Rabi-coupled bosons on the simple cubic lattice at filling 1

Each site of the infinite simple cubic lattice holds any number of bosons a and b, with n = n_a + n_b. A site has 6 neighbours.
H = −Σ_⟨ij⟩ K_ij + Σ u_i, with K_ij = a_i†a_j + b_i†b_j + h.c. and u = 20n_a(n_a − 1) + 20n_b(n_b − 1) + 80n_a n_b − (3/2)(a†b + b†a).
Bound e, the lowest energy per site at mean density ⟨n⟩ = 1.

Bounds and percentage ranges are rounded outwards (lower ends down, upper ends up), and the tail's coefficients down. Gaps and other percentages come from the printed numbers.

Anderson's bound writes H as a sum of overlapping cluster Hamiltonians h, each at least its lowest level. A chemical potential handles the density: replacing u by v = u − 2n shifts e by −2. Each h conserves N = Σ n, so small N can be diagonalized (levels at or near the minimum are rounded down, to certified floors). For the tail of large N, h is bounded by a sum of one-site floors, since ±K_ij ≤ n_i + n_j, and minimizing over the composition, with a†b + b†a ≤ n, gives u ≥ 20n² − (43/2)n.
A bond has h = −K₁₂ + (1/6)(v₁ + v₂). On |b, b⟩, |a, b⟩, |a, a⟩, |b², 0⟩, |ab, 0⟩, |a², 0⟩ (symmetrized) it is [−2/3, −¼√2, 0, −2, 0, 0; −¼√2, −2/3, −¼√2, 0, −2, 0; 0, −¼√2, −2/3, 0, 0, −2; −2, 0, 0, 6, −¼√2, 0; 0, −2, 0, −¼√2, 38/3, −¼√2; 0, 0, −2, 0, −¼√2, 6]. For N = 0…2 the lowest levels are 0, −1.583, −1.6037. For whole n the floor is (10/3)n² − (59/12)n ≥ 5n − 79/12 on each end, so h ≥ 5N − 79/6, which is at least 1.8333 from N = 3 on. So e ≥ 2 + 3 × (−1.6037) ≥ −2.812.

For the star of bonds around a site, let h be 0.81u − 16.74n at the centre, plus the mean of 0.19u − 2.33n − 3K over its 6 neighbours. For N = 0…10 the lowest levels are 0, −18.04, −18.682, −19.264, −19.782, −20.233, −20.61, −20.8991, −20.245, −19.521, −18.733, and none is below −17.853 from there to N = 15. For whole n the floor is 16.2n² − 37.155n ≥ 1.6n − 22.555 on the centre and (19/30)n² − 1.5692n ≥ 1.6n − 3.8076 on each of 6 tips, so h ≥ 1.6N − 45.4006, which is at least −19.8006 from N = 16 on. The stars add up to H with u replaced by u − 19.07n, so e ≥ 19.07 − 20.8991 ≥ −1.830.

Trial states bound e from above. The best Gutzwiller product of one-site states that was found has n = 1. On-site energy −1.5 and hopping 0 give e ≤ −1.500. Products of clusters of 2 sites, holding 1/6 of the bonds, give −1.537. Those of 3 sites, holding 2/9 of the bonds, give −1.549. A pair gas starts from n = 1 everywhere, each site in its lowest state, with energy −1.5. Exciting a bond to the normalized first-order correction to its two sites costs Δ = 49.40, with matrix element τ = 1.914. Let ψ be the square root of a distribution that excites disjoint bonds with weight y² each, y = 0.038. As ψ ≥ 0 and no off-diagonal element of H is positive, other hops can be dropped, and a bond that is excited with probability w adds at most w(Δ − 2τ/y). The monomer–dimer recursion gives w ≥ 0.001421. With 3 bonds per site that adds at most −0.218, so e ≤ −1.718.

In the table, a cluster's bonds first have equal weights within a class, each with its share of its ends. Then each u, n and bond gets its own weight. The chemical potential is optimized for every entry. Sectors up to the listed N are certified one by one, on symmetric states, which hold the lowest level by Perron–Frobenius. Gaps from the reweighted bounds to −1.718 are relative to T = 0.429, the size of the retained hopping energy in the pair gas.
clusters | sites | N ≤ | states in the largest sector | e ≥ (equal) | e ≥ (reweighted) | gap | seconds
bonds | 2 | 18 | 670 | −2.812 | −2.812 | 255% | 0.3
pairs of adjacent bonds | 3 | 6 | 246 | −2.406 | −2.312 | 138% | 0.2
4-rings | 4 | 8 | 939 | −2.195 | −2.195 | 111% | 0.2
stars | 7 | 15 | 150658 | −1.921 | −1.830 | 26% | 240

Once averaged over the lattice's symmetries, a state has the same ⟨n⟩, ⟨u⟩ and ⟨K⟩ throughout each class, and reweighting exploits that. The optimum of the equally weighted stars has these uncertified averages:
part | averages | its best share of the class's u or K
α: 1 site of degree 6 | ⟨n⟩ = 1.00, ⟨u⟩ = −0.77 | 0.81
β: 6 sites of degree 1 | ⟨n⟩ = 1.00, ⟨u⟩ = −1.28 | 0.19
6 bonds α–β | ⟨K⟩ = 0.30 | 1.00
After reweighting, ⟨u⟩ = −1.05 on sites and ⟨K⟩ = 0.26 on bonds. Leaving the weights of n or of u unoptimized gives −1.871 or −1.921. With all weights free, also making equivalent sites agree on every P(n) up to n = 4 gives −1.827. At the reweighted optimum (−1.830) the 7-site cluster has N = 7. Thus −1.827 ≤ e ≤ −1.718, and the Gutzwiller bound is too high by 50% to 77% of T.

With the hopping scaled by s, using reweighted 4-rings:
s | e ≥ | Gutzwiller e ≤
1/4 | −1.542 | −1.500
1/2 | −1.669 | −1.500
3/4 | −1.885 | −1.500
5/4 | −2.607 | −1.500
3/2 | −3.130 | −1.503
2 | −4.536 | −2.321
As e is concave in s, the true hopping energy at s = 1 is at least (−4.536 + 1.718)/1 = −2.818 and at most (−1.718 + 1.542)/0.75 < −0.234.